A two-dimensional trion with unlike holes: a lower bound from the local energy, built term by term

Particles 1, 2 and 3 move in the xy plane with masses 20, 400 and 1 and charges 1, 1 and −1, and their centre of mass is at rest. The distances of 1 and 2 from 3 are a and b, and from each other u. Throughout, ∇² stands for Σ∇ᵢ²/mᵢ and ∇f·∇g for Σ∇ᵢf·∇ᵢg/mᵢ, summed over the moving particles. E is the ground-state energy. In units with ħ = 1, in which the Coulomb energy of unit charges at unit distance is 1,
  H = −∇²/2 + V, with V = −1/a − 1/b + 1/u.
A large variational calculation gives E ≈ −2.5135 (computed), and the continuum starts at −800/401. The task is to prove a lower bound without a basis set.

The configurations are |a − b| ≤ u ≤ a + b. The cosines of the triangle's angles at 1, 2 and 3 are c₁ = (a² + u² − b²)/(2au), c₂ = (b² + u² − a²)/(2bu) and c = (a² + b² − u²)/(2ab). The lowest state is unique and has no nodes, so it is a function of a, b and u. With Δ = ∇²,
  |∇a|² = 21/20, |∇b|² = 401/400, |∇u|² = 21/400, ∇a·∇b = c, ∇a·∇u = c₁/20, ∇b·∇u = c₂/400, Δa = 21/(20a), Δb = 401/(400b), Δu = 21/(400u).

The local energy of φ = exp(−S) is
  W = Hφ/φ = V + ΔS/2 − |∇S|²/2.
For any state ψ of this form, integration by parts gives ⟨ψ|H − W|ψ⟩ = ∫|∇ψ − ψ∇φ/φ|²/2 ≥ 0, so E ≥ inf W (Barta's inequality). Here S must be finite inside the region. It may have cusps, but no kink across a surface, which would add a delta function to W. W is concave in the coefficients of S, so optimizing them is a convex problem with one constraint for each configuration, and only a few constraints are active. Adding a multiple of f to S changes W at the rate Δf/2 − ∇S·∇f. It can raise the best bound by at most its coefficient times the sum of these rates, weighted by the active constraints' Lagrange multipliers. Limits are for ε → 0⁺. Where W diverges, the constraint is that its leading coefficient is not negative, and the rates are those of that coefficient. The rates use the printed coefficients. Multipliers and optimized values are only computed. The multipliers add up to 1, apart from those where W diverges, and negligible ones are left out. “Proved” means that W ≥ the bound, with its denominators cleared, was verified rigorously for all configurations by Bernstein subdivision. Proved bounds are rounded down, and the gaps and their percentages come from the bounds and E as printed.

Start with S = αa + βb + γu, for which
  W = (21α − 40)/(40a) + (401β − 800)/(800b) + (21γ + 800)/(800u) − 21α²/40 − 401β²/800 − 21γ²/800 − αβc − αγc₁/20 − βγc₂/400.
With γ = 0, β = 2 and α = 1.91, E ≥ −7.8 is proved, which leaves a gap of 5.3 to the computed E.
At the optimum, the active constraints are:
  (1) a = 1/ε + 0.5, b = 0.5, u = 1/ε (particle 1 far away, in line on the same side of 3): W → −21α²/40 − αβ − αγ/20 − 401β²/800 + βγ/400 − 21γ²/800 + 401β/400 − 2, multiplier 0.5
  (2) a = 0.5, b = 1/ε + 0.5, u = 1/ε (particle 2 far away, in line on the same side of 3): W → −21α²/40 − αβ + αγ/20 − 401β²/800 − βγ/400 − 21γ²/800 + 21α/20 − 2, multiplier 0.5
  (3) a = 0.5 + ε, b = ε, u = 0.5 (particle 2 at 3, in line on the same side of 3): εW → 401β/800 − 1, multiplier 6.8
  (4) a = ε, b = 0.5 + ε, u = 0.5 (particle 1 at 3, in line on the same side of 3): εW → 21α/40 − 1, multiplier 6.6
Constraint (1) lies on a = 1/ε + ℓ, b = ℓ, u = 1/ε for some ℓ, where
  W → (401β − 800)/(800ℓ) − 21(α + 20β/21 + γ/21)²/40 − 421(β − γ)²/16800.

Each new term comes from a scan of simple ones, with constants sized from the variational wave function. Every candidate in turn is added, with all the coefficients roughly optimized, and one is picked by how much of the gap it closes, with a penalty for a long Δf. The other candidates shown are sampled afterwards, favouring those that gain, but leaving out any that beat it or nearly tie. Pairs of the candidates shown are tried too, though some may be skipped. A pair is kept only if it looks clearly better than those tried that include the term picked and have no tiny coefficient. The search also tries dropping a term that it added earlier, or changing any constant in it. These tries are reported only when they are adopted.

Round 1. About 170 candidates are tried for a term δf, including these:
  f = (a − b)²/(0.2 + u), Δf = 21(a − b)/(10a(0.2 + u)) − 401(a − b)/(200b(0.2 + u)) + (821 − 800c)/(200(0.2 + u)) − 21(a − b)²/(400u(0.2 + u)²) + (a − b)(c₂ − 20c₁)/(100(0.2 + u)²) + 21(a − b)²/(200(0.2 + u)³).
  f = ab/(a + b + u), Δf = (a⁴ − 2a³b + 401a³u + 800a²u² − 40ab³ − 800abu² + 20b⁴ + 420b³u + 800b²u² − 400u⁴)/(400abu(a + b + u)²).
  f = (a − b)²/(1 + u), Δf = 21(a − b)/(10a(1 + u)) − 401(a − b)/(200b(1 + u)) + (821 − 800c)/(200(1 + u)) − 21(a − b)²/(400u(1 + u)²) + (a − b)(c₂ − 20c₁)/(100(1 + u)²) + 21(a − b)²/(200(1 + u)³).
  f = b²/(a + u), Δf = 401/(100(a + u)) − 21b²/(20a(a + u)²) − 21b²/(400u(a + u)²) − b(400c + c₂)/(100(a + u)²) + b²(441 + 40c₁)/(200(a + u)³).
With all the coefficients optimized again:
  f | rates at (1), (2), (3), (4) | weighted sum | best δ | bound
  (a − b)²/(0.2 + u) | −2.1, −2.0, −0.72, −0.75 | −12 | no gain (meaning under about 1% of what is left to gain)
  ab/(a + b + u) | −1.5, −1.5, 0.25, 0.26 | 1.9 | 0.88 | −6.1
  (a − b)²/(1 + u) | −2.1, −2.0, −0.33, −0.35 | −6.6 | no gain
  b²/(a + u) | 0, −5.0, 0, −0.53 | −6.0 | −0.21 | −7.0
Keep ab/(a + b + u), so that S = αa + βb + γu + δab/(a + b + u).
With δ = 0.88, γ = 0.2, β = 1.56 and α = 1.5, E ≥ −6.3 is proved, which leaves a gap of 3.8.
At the optimum, the active constraints are:
  (1) a = 1/ε² + 1/ε, b = 1/ε² + 1/ε, u = 2/ε (both far away, in the same direction from 3): W → −21α²/40 − αβ − 41αδ/80 − 401β²/800 − 801βδ/1600 − 21γ²/800 + 21γδ/1600 − 821δ²/6400, multiplier 0.64
  (2) a = 2/ε, b = 1/ε, u = 1/ε (both far away, in line on the same side of 3): multiplier 0.36
  (3) a = 1/ε + ε, b = ε, u = 1/ε (particle 2 at 3, particle 1 far away, in line on the same side of 3): εW → 401β/800 + 401δ/1600 − 1, multiplier 4.9
  (4) a = 0.25ε, b = ε, u = 1.25ε (both at 3, in line on opposite sides of 3): the coefficient of 1/ε in W, multiplier 1.2
  (5) a = 0.42ε, b = ε, u = 1.42ε (both at 3, in line on opposite sides of 3): the coefficient of 1/ε in W, multiplier 0.75

Round 2. About 170 candidates are tried for a term ηf, including these:
  f = 1/(0.5 + b + u), Δf = −401/(400b(0.5 + b + u)²) − 21/(400u(0.5 + b + u)²) + (211 + c₂)/(100(0.5 + b + u)³).
  f = 1/(3 + a + b), Δf = −21/(20a(3 + a + b)²) − 401/(400b(3 + a + b)²) + (821 + 800c)/(200(3 + a + b)³).
  f = ln(0.2 + b), Δf = 401/(80b(1 + 5b)²).
  f = ln(2 + b), Δf = 401/(200b(2 + b)²).
  f = 1/(0.5 + a + b), Δf = −21/(20a(0.5 + a + b)²) − 401/(400b(0.5 + a + b)²) + (821 + 800c)/(200(0.5 + a + b)³).
With all the coefficients optimized again:
  f | rates at (1), (2), (3), (4), (5) | weighted sum | best η | bound
  1/(0.5 + b + u) | 0, 0, 0, −2.1, −2.1 | −4.1 | −0.83 | −4.4
  1/(3 + a + b) | 0, 0, 0, −0.29, −0.19 | −0.49 | −6.1 | −5.2
  ln(0.2 + b) | 0, 0, 2.5, 2.5, 2.5 | 17 | no gain
  ln(2 + b) | 0, 0, 0.25, 0.25, 0.25 | 1.7 | no gain
  1/(0.5 + a + b) | 0, 0, 0, −10, −7.0 | −17 | −0.32 | −3.6
Keep 1/(0.5 + a + b), so that S = αa + βb + γu + δab/(a + b + u) + η/(0.5 + a + b).
With η = −0.3, δ = 2.7, γ = 0.9, β = 0.72 and α = 0.61, E ≥ −3.67 is proved, which leaves a gap of 1.2.
At the optimum, the active constraints are:
  (1) a = 0.744, b = 0.152, u = 0.592 (in line on the same side of 3): multiplier 0.41
  (2) a = 0.144, b = 0.739, u = 0.595 (in line on the same side of 3): multiplier 0.35
  (3) a = 0.134, b = 0.138, u = 0.24 (124° apart as seen from 3): multiplier 0.24

Round 3. About 170 candidates are tried for a term ζf, including these:
  f = (a − b)²/(0.5 + a + b)³.
  f = ln(2 − a + b + u), Δf = −21/(20a(2 − a + b + u)) + 401/(400b(2 − a + b + u)) + 21/(400u(2 − a + b + u)) − (421 − 400c − 20c₁ + c₂)/(200(2 − a + b + u)²).
  f = (a − b)²/(0.2 + u).
  f = b²/(a + u).
With all the coefficients optimized again:
  f | rates at (1), (2), (3) | weighted sum | best ζ | bound
  (a − b)²/(0.5 + a + b)³ | 0.99, 0.96, 6.9 | 2.4 | 0.24 | −3.27
  ln(2 − a + b + u) | 1.3, −0.89, −0.45 | 0.11 | 2.0 | −3.49
  (a − b)²/(0.2 + u) | −4.0, −4.4, 7.2 | −1.5 | −0.30 | −3.34
  b²/(a + u) | 0.693, −5.33, 5.85 | −0.18 | no gain
Keep (a − b)²/(0.5 + a + b)³, so that S = αa + βb + γu + δab/(a + b + u) + η/(0.5 + a + b) + ζ(a − b)²/(0.5 + a + b)³.
With ζ = 0.23, η = −0.35, δ = 3.2, γ = 0.8, β = 0.52 and α = 0.43, E ≥ −3.3 is proved, which leaves a gap of 0.79.
At the optimum, the active constraints are:
  (1) a = 1/ε² + 1/ε, b = 1/ε² + 1/ε, u = 2/ε (both far away, in the same direction from 3): W → −21α²/40 − αβ − 41αδ/80 − 401β²/800 − 801βδ/1600 − 21γ²/800 + 21γδ/1600 − 821δ²/6400, multiplier 0.3996
  (2) a = 0.206, b = 0.181, u = 0.277 (91° apart as seen from 3): multiplier 0.38
  (3) a = 0.382, b = 0.118, u = 0.338 (60° apart as seen from 3): multiplier 0.22
  (4) a = 2/ε, b = 1/ε, u = 1/ε (both far away, in line on the same side of 3): multiplier 0.0004
  (5) a = ε, b = 0.9 + ε, u = 0.9 (particle 1 at 3, in line on the same side of 3): εW → 21α/40 + 21δ/80 − 7425ζ/10976 − 15η/56 − 1, multiplier 1.6
  (6) a = 0.9 + ε, b = ε, u = 0.9 (particle 2 at 3, in line on the same side of 3): the coefficient of 1/ε in W, multiplier 0.36

Round 4. About 170 candidates are tried for a term κf, including these:
  f = ln(0.3 + a² + b²), Δf = 821/(100(0.3 + a² + b²)) − 21a²/(5(0.3 + a² + b²)²) − 401b²/(100(0.3 + a² + b²)²) − 8abc/(0.3 + a² + b²)².
  f = (u − a)²/(1 + a + u)³.
  f = ln(0.2 + u), Δf = 21/(80u(1 + 5u)²).
  f = (u − a)²/(5 + a + u)³.
  f = ln(1 + a + b − u), Δf = 21/(20a(1 + a + b − u)) + 401/(400b(1 + a + b − u)) − 21/(400u(1 + a + b − u)) − (421 + 400c − 20c₁ − c₂)/(200(1 + a + b − u)²).
  f = (u − a)²/(2 + b), Δf = −21(u − a)/(10a(2 + b)) + 21(u − a)/(200u(2 + b)) + (441 − 40c₁)/(200(2 + b)) − 401(u − a)²/(400b(2 + b)²) + (400c − c₂)(u − a)/(100(2 + b)²) + 401(u − a)²/(200(2 + b)³).
  f = (a − b)²/(1 + u).
With all the coefficients optimized again:
  f | rates at (1), (2), (3), (4), (5), (6) | weighted sum | best κ | bound
  ln(0.3 + a² + b²) | 0, 6.6, 2.0, 0, 0, 0 | 2.9 | 0.096 | −3.06
  (u − a)²/(1 + a + u)³ | 0, 0.36, 0.16, 0, −0.24, 0 | −0.21 | no gain
  ln(0.2 + u) | 0, −0.099, −0.10, 0, 0, 0 | −0.060 | −0.56 | −3.26
  (u − a)²/(5 + a + u)³ | 0, 0.0058, 0.0048, 0, −0.0057, 0 | −0.0059 | no gain
  ln(1 + a + b − u) | 0, 1.1, −0.31, 0, 0.53, 0.50 | 1.4 | 0.15 | −3.19
  (u − a)²/(2 + b) | −2.7, 0.41, 0.43, −2.6, −0.33, 0 | −1.4 | no gain
  (a − b)²/(1 + u) | 0, 1.6, −0.23, −0.058, −0.50, −0.47 | −0.41 | −0.28 | −3.24
Keep ln(0.3 + a² + b²), so that S = αa + βb + γu + δab/(a + b + u) + η/(0.5 + a + b) + ζ(a − b)²/(0.5 + a + b)³ + κ ln(0.3 + a² + b²).
With κ = 0.1, ζ = 0.37, η = −0.38, δ = 4.16, γ = 0.7, β = 0.24 and α = 0.14, E ≥ −3.09 is proved, which leaves a gap of 0.58.

So far, S = 0.14a + 0.24b + 0.7u + 4.16ab/(a + b + u) − 0.38/(0.5 + a + b) + 0.37(a − b)²/(0.5 + a + b)³ + 0.1 ln(0.3 + a² + b²)
gives E ≥ −3.09. The gap is 11% of the first one, and 110% of the binding energy. Optimized, all the terms give −3.06, and leaving out one that was added earlier would give:
  without ab/(a + b + u): −7.7
  without 1/(0.5 + a + b): −6.1
  without (a − b)²/(0.5 + a + b)³: −3.64

The search went further. Those steps are left out, as each gained little or was not proved, but they did lead to a better bound. The best one proved is E ≥ −3.02, which leaves a gap of 0.51, and comes from
  S = 0.41a + 0.52b + 0.7u + 3ab/(a + b + u) − 0.3/(0.5 + a + b) + 0.27(a − b)²/(0.5 + a + b)³ + 0.11 ln(0.3 + a² + b²) − 1.2(a − b)²/(2 + u)².